A strict-correlation bound on the ground state of five electrons hopping on 9 sites in a row

A finite lattice model has five spin-½ electrons, at most two per site. The sites are at A 0, B 1, C 2, D 3, E 4, F 5, G 6, H 7, J 8. The Coulomb pair energy 120/r is rounded to w = 120, 60, 40, 30, 24, 20, 17, 15 at distances r = 1, 2, 3, 4, 5, 6, 7, 8. A pair on one site has w = 180. A neutralizing background, −(5/9)Σ_j w_ij, gives the rounded site energies v = A −281, B −339, C −363, D −374, E −378, F −374, G −363, H −339, J −281. With n_i counting the particles on site i, the Hamiltonian is Ĥ = T + Σ v_i n_i + W, where W is the total repulsion and T hops with amplitude −t = −5 along the bonds AB, BC, CD, DE, EF, FG, GH, HJ. E₀ is its lowest eigenvalue.

Bounds are rounded outwards (lower ones down, upper ones up). Gaps come from the printed numbers.

The pair energies are
    A   B   C   D   E   F   G   H   J
A 180 120  60  40  30  24  20  17  15
B     180 120  60  40  30  24  20  17
C         180 120  60  40  30  24  20
D             180 120  60  40  30  24
E                 180 120  60  40  30
F                     180 120  60  40
G                         180 120  60
H                             180 120
J                                 180

Upper bounds. Without hopping, the best configuration (list of occupied sites) is ACEGJ, with repulsion 60 + 30 + 20 + 15 + 60 + 30 + 20 + 60 + 30 + 60 = 385 and site energy −1666, so E₀ ≤ −1281. A trial vector from diagonalizing 3024 states of least |S_z| gives E₀ ≤ −1287.02, with ⟨n⟩ = A 0.92, B 0.09, C 0.97, D 0.03, E 0.98, F 0.03, G 0.97, H 0.09, J 0.92. Gaps are relative to the 6.02 that hopping gains.

Lower bounds. For any potential u, Ĥ = (T + Σ (v_i + u_i) n_i) + (W − Σ u_i n_i). The first part describes free fermions, and is at least the sum of its lowest filled levels, which are rounded down here. The second is classical, and is at least its minimum over the 882 configurations.
1. Take u = 0. The filled levels sum to −2·383.83 − 2·376.03 − 370.73 = −1890.45. The classical minimum is 385, at ACEGJ. So E₀ ≥ −1505.45 (gap 3628%).
2. Take u = −v, which leaves bare hopping. The filled levels sum to −2·9.52 − 2·8.10 − 5.88 = −41.12. The classical minimum is 385 − 1666 = −1281, at ACEGJ. So E₀ ≥ −1322.12 (gap 583%).
3. Take the mean field of the trial occupations, Σ_{j≠i} w_ij ⟨n_j⟩ + 90⟨n_i⟩, rounded and shifted: u = (0, 100, 49, 126, 56, 126, 49, 100, 0). The filled levels sum to −2·322.70 − 2·314.71 − 314.68 = −1589.50. The classical minimum is 550 − 552 = −2, at BBDFH (tied with BDFHH). So E₀ ≥ −1591.50 (gap 5058%).
4. Maximize over u, which is Kohn–Sham theory with the strictly correlated functional, and round: u = (0, 70, 84, 102, 100, 102, 84, 70, 0). The filled levels sum to −2·285.29 − 2·284.29 − 282.78 = −1421.94. The classical minimum is 461 − 344 = 117, at ABDFH (tied with ACDFH, ACEGJ, BDFGJ and BDFHJ). So E₀ ≥ −1304.94 (gap 298%).

Before u is rounded, mixtures of the free ground states and of the classical minima share one density, A 0.83, B 0.28, C 0.72, D 0.34, E 0.66, F 0.34, G 0.72, H 0.28, J 0.83 (uncertified). The determinant of the filled levels is itself a trial state, with energy at most −1176.0, which is worse than not hopping at all. The gap of 17.92 has two sources: the trial vector lies 14.27 above step 4's sum of levels and 3.65 above its classical minimum. Eight of the vector's likeliest configurations are
configuration | repulsion W | Σu | W − Σu above its minimum | probability
ACEGJ | 385 | 268 | 0 | 0.787
ACEGH | 461 | 338 | 6 | 0.064
BCEGJ | 461 | 338 | 6 | 0.064
ACEFJ | 439 | 286 | 36 | 0.012
ADEGJ | 439 | 286 | 36 | 0.012
ACDGJ | 429 | 270 | 42 | 0.0085
ACFGJ | 429 | 270 | 42 | 0.0085
ABEGJ | 416 | 254 | 45 | 0.0067

Changing the hopping, with u optimized anew and each gap relative to that hopping's gain:
t | E₀ ≥, with u = 0 | E₀ ≥, best u | E₀ ≤ | gap
2 | −1495.7 | −1286.44 | −1281.94 | 479%
5 | −1505.5 | −1304.94 | −1287.02 | 298%
8 | −1519.7 | −1326.56 | −1296.62 | 192%
20 | −1595.0 | −1420.05 | −1365.36 | 65%
80 | −2053.0 | −1910.19 | −1828.74 | 15%
200 | −3024.4 | −2895.44 | −2804.43 | 6.0%